Diffusion coefficient of a lattice gas whose particles have two internal states

Each site of an infinite chain is empty (0) or holds one particle, in state X or Y. Strings of adjacent sites change at these rates, which add where two rules make the same change:
X0 ⇌ 0X: 2 both ways
XY ⇌ YX: 2 both ways
X0 ⇌ Y0: 1/2 forward, 1/6 back
0X ⇌ 0Y: 1/2 forward, 1/6 back
In equilibrium the sites are independent, and 0, X, Y have probabilities 1/5, 1/5, 3/5. Particles are conserved, so there is no gap: if nothing else is conserved, hydrodynamics predicts that a wave of small wave number k relaxes at the rate Dk². Bound the Green–Kubo coefficient D.

Bounds are rounded outwards (lower ones down, upper ones up). Percentages come from the printed bounds, and the one after “at least” is rounded down.

The density is 4/5, and the particle number's variance per site is χ = 4/25. By the Varadhan–Spohn formula, Dχ is the infimum of ΣPc(d + δG)². The sum is over the forward moves, of probability P, rate c and particle displacement d, and δG is the change in any weighted count G of local patterns. G = 0 gives Dχ ≤ (1/25)(2) = 2/25, so D ≤ 1/2.

Upper bounds. Let N count a pattern, with * for any site. Scaling one count optimally removes b²/A, where b = ΣPc·d·δG and A = ΣPc·δG². For G = N(XY) − N(YX), the flux Pc splits by (d, δG), apart from (0, 0), as (0, −2): 6/625, (0, −1): 58/625, (0, 1): 2/125, (1, 0): 8/625, (1, 1): 24/625, (1, 2): 18/625. The distinct gains from a pattern of up to 3 sites that contains no 0, alone or less its mirror image:
G | b | A | D ≤
N(XY) | 6/125 | 106/625 | 0.4151
N(XXY) | 6/625 | 0.07078 | 0.4919
N(XYY) | 18/625 | 0.1110 | 0.4533
N(XY) − N(YX) | 12/125 | 188/625 | 0.3086
N(XXY) − N(YXX) | 12/625 | 748/15625 | 0.4519
N(XYY) − N(YYX) | 36/625 | 0.16205 | 0.3721
Together, N(XY) − N(YX) and N(X*Y) − N(Y*X) have A = [[188,−72], [−72,152]]/625 and b = (12/125, 0). The weights −A⁻¹b = (−285/731, −135/731) remove b·A⁻¹b, and give D ≤ 0.2661.

Lower bounds. Take other reversible rates a, of either sign, on the same moves, such that forward minus backward rates in a window equal h(window less its last site) − h(window less its first). Then ΣPa·δG = 0 for every G, and Cauchy–Schwarz gives Dχ ≥ (ΣPad)²/Σ(Pa²/c).
With each rule padded to 2 sites, take a = 10 for X0→0X (c = 2), 6 for XY→YX (c = 2), −3 for X0→Y0 (c = 1/2), 3 for 0X→0Y (c = 1/2). Here c counts only the rules as padded. Then h = 7[X] + [Y], where brackets test a pattern. So Dχ ≥ (2/5)²/(28/5), and D ≥ 5/28.
With each rule padded to 4 sites, take a = 18 for 0X00→00X0 (c = 2), 14 for 0X0X→00XX (c = 2), 14 for 0X0Y→00XY (c = 2), 14 for XX00→X0X0 (c = 2), 10 for XX0X→X0XX (c = 2), 10 for XX0Y→X0XY (c = 2), 14 for YX00→Y0X0 (c = 2), 10 for YX0X→Y0XX (c = 2), 10 for YX0Y→Y0XY (c = 2), 6 for 0XY0→0YX0 (c = 2), 6 for 0XYX→0YXX (c = 2), 6 for 0XYY→0YXY (c = 2), 6 for XXY0→XYX0 (c = 2), 6 for XXYX→XYXX (c = 2), 6 for XXYY→XYXY (c = 2), 6 for YXY0→YYX0 (c = 2), 6 for YXYX→YYXX (c = 2), 6 for YXYY→YYXY (c = 2), −3 for 0X00→0Y00 (c = 1/2), −6 for XX00→XY00 (c = 1/2), −3 for XX0X→XY0X (c = 1/2), −3 for XX0Y→XY0Y (c = 1/2), −6 for YX00→YY00 (c = 1/2), −3 for YX0X→YY0X (c = 1/2), −3 for YX0Y→YY0Y (c = 1/2), 3 for 00X0→00Y0 (c = 1/2), 6 for 00XX→00YX (c = 1/2), 6 for 00XY→00YY (c = 1/2), 3 for X0XX→X0YX (c = 1/2), 3 for X0XY→X0YY (c = 1/2), 3 for Y0XX→Y0YX (c = 1/2), 3 for Y0XY→Y0YY (c = 1/2), and otherwise 0. Here c counts only the rules as padded. Then h = 15[*X*] − 7[*XX] − 7[*XY] + [*Y*] + [*YX] + [*YY] + [X*X] + [X*Y] − 7[XX*] + 6[XXX] + 6[XXY] + [XY*] − 2[XYX] − 2[XYY] + [Y*X] + [Y*Y] − 7[YX*] + 6[YXX] + 6[YXY] + [YY*] − 2[YYX] − 2[YYY]. So Dχ ≥ (58/125)²/(4284/625), and D ≥ 0.1963.

Optimizing over all patterns, or all such rates, within a window:
sites | independent choices of a | D ≥ | D ≤ | seconds
2 | 2 | 0.1785 | 0.3086 | <0.01
3 | 2 | 0.1785 | 0.2639 | 0.01
4 | 8 | 0.1969 | 0.2464 | 0.1
5 | 16 | 0.1981 | 0.2382 | 0.6
6 | 54 | 0.2079 | – | 0.6

So 0.2079 ≤ D ≤ 0.2382, a width of 13% of the upper bound. The uncorrelated estimate G = 0 is too high by at least 109%. With the same rates at other densities (a on 5 sites, G on 4):
density | bound from G = 0 | D ≥ | D ≤
4/13 | 0.5000 | 0.4030 | 0.4145
4/7 | 0.5000 | 0.3022 | 0.3301
12/13 | 0.5000 | 0.1342 | 0.1963
36/37 | 0.5000 | 0.1064 | 0.1748